A wire network of four cells at flux 1/3 per square

· 1 1 1
2 2 3 ·
4 4 3 ·

Equal digits mark the unit squares of one cell, and thin wires follow the cells' outlines. With f = 1/3 flux quanta per square, bound the lowest eigenvalue λ of (−i d/ds − a)², where a is the vector potential along a wire and junctions are Kirchhoff. In a superconductor, λ sets the Little–Parks shift of Tc.

Bounds are rounded outwards (lower ones down, upper ones up). Percentages come from the printed bounds.

From the picture's lower left corner, the junctions are at A(1, 2), B(2, 2), C(3, 2), D(0, 1), E(2, 1), F(2, 0). A ring of length P whose flux is δ from an integer costs at least (2πδ/P)². Share out each wire's kinetic energy among rings:

cells enclosed | wires | P | flux | level | share | share×level ≥
4 | DE DF EF | 6 | 2/3 | π²/81 | 1/5 | 0.0243
1, 2 | AC AD BC BE DE | 12 | 5/3 | π²/324 | 2/5 | 0.0121
1, 3 | AB AC BE CF EF | 12 | 5/3 | π²/324 | 2/5 | 0.0121
2, 3 | AB AD BC CF DE EF | 10 | 4/3 | π²/225 | 3/10 | 0.0131
1, 2, 4 | AC AD BC BE DF EF | 14 | 7/3 | π²/441 | 1/10 | 0.0022
1, 3, 4 | AB AC BE CF DE DF | 16 | 7/3 | π²/576 | 1/10 | 0.0017

No wire's shares may exceed 1 in all, and each wire collects share×level from every ring through it. The phase θ is for later.

wire | cells beside it | ℓ | θ = 2πf∫x dy | share used | cost per probability
AB | 1, 2 | 1 | 0 | 4/5 | 0.0121 + 0.0131 + 0.0017 = 0.0269
AC | 1 | 6 | −2π | 1 | 0.0121 + 0.0121 + 0.0022 + 0.0017 = 0.0281
AD | 2 | 2 | 0 | 4/5 | 0.0121 + 0.0131 + 0.0022 = 0.0274
BC | 1, 3 | 1 | 0 | 4/5 | 0.0121 + 0.0131 + 0.0022 = 0.0274
BE | 2, 3 | 1 | −4π/3 | 1 | 0.0121 + 0.0121 + 0.0022 + 0.0017 = 0.0281
CF | 3 | 3 | −4π | 4/5 | 0.0121 + 0.0131 + 0.0017 = 0.0269
DE | 2, 4 | 2 | 0 | 1 | 0.0243 + 0.0121 + 0.0131 + 0.0017 = 0.0512
DF | 4 | 3 | 0 | 2/5 | 0.0243 + 0.0022 + 0.0017 = 0.0282
EF | 3, 4 | 1 | −4π/3 | 1 | 0.0243 + 0.0121 + 0.0131 + 0.0022 = 0.0517

The cheapest wire bounds the whole, so λ ≥ 0.0269, set by AB and CF. From above, London's trial state has constant modulus. If its phase winds (1, 0, 1, 1) times around the cells, its loop currents 2πj obey Kirchhoff's equations, with lengths as resistances and winding − flux as the source:

8j₁ − j₂ − j₃ = 1 − 1
−j₁ + 6j₂ − j₃ − 2j₄ = −2/3
−j₁ − j₂ + 6j₃ − j₄ = 1 − 2/3
−2j₂ − j₃ + 6j₄ = 1 − 2/3

Thus j = (−1, −15, 7, 5)/159, and Σj×(right side) = 14/159. Times 4π², over the total length 20, this gives λ ≤ 0.1739. The windings (1, 1, 1, 0) give the next-lowest value, 0.1748.

Solving on each wire gives an exact count. The levels below k² number Σ⌊kℓ/π⌋ plus the negative pivots of the Hermitian matrix with diagonal Σ cot kℓ and off-diagonals −Σexp(iθ)/sin kℓ.

Here every kℓ is below π, so only the pivots count.

k | pivots, A to F | count
0.2839 | 4.86, 7.66, 1.53, 2.19, 2.26, 0.011 | 0
0.284 | 4.86, 7.66, 1.53, 2.18, 2.25, −0.011 | 1

The count gives 0.080599 ≤ λ ≤ 0.080656. The rings reach 33% of that upper bound, and London's exceeds it by 116%.

The three methods at this and other fields:

flux f | rings' bound, best shares | λ | London's bound | windings
1/16 | 0.0297 | 0.0451 to 0.0452 | 0.0460 | (0, 0, 0, 0)
1/8 | 0.0526 | 0.129 to 0.130 | 0.172 | (1, 0, 0, 0)
3/16 | 0.0754 | 0.142 to 0.143 | 0.204 | (1, 0, 0, 1)
1/4 | 0.0353 | 0.116 to 0.117 | 0.215 | (1, 0, 0, 1)
1/3 | 0.0289 | 0.080599 to 0.080656 | 0.174 | (1, 0, 1, 1)
3/8 | 0.0272 | 0.0778 to 0.0779 | 0.113 | (1, 1, 1, 1)
1/2 | 0.0277 | 0.0349 to 0.0350 | 0.0656 | (2, 1, 1, 1)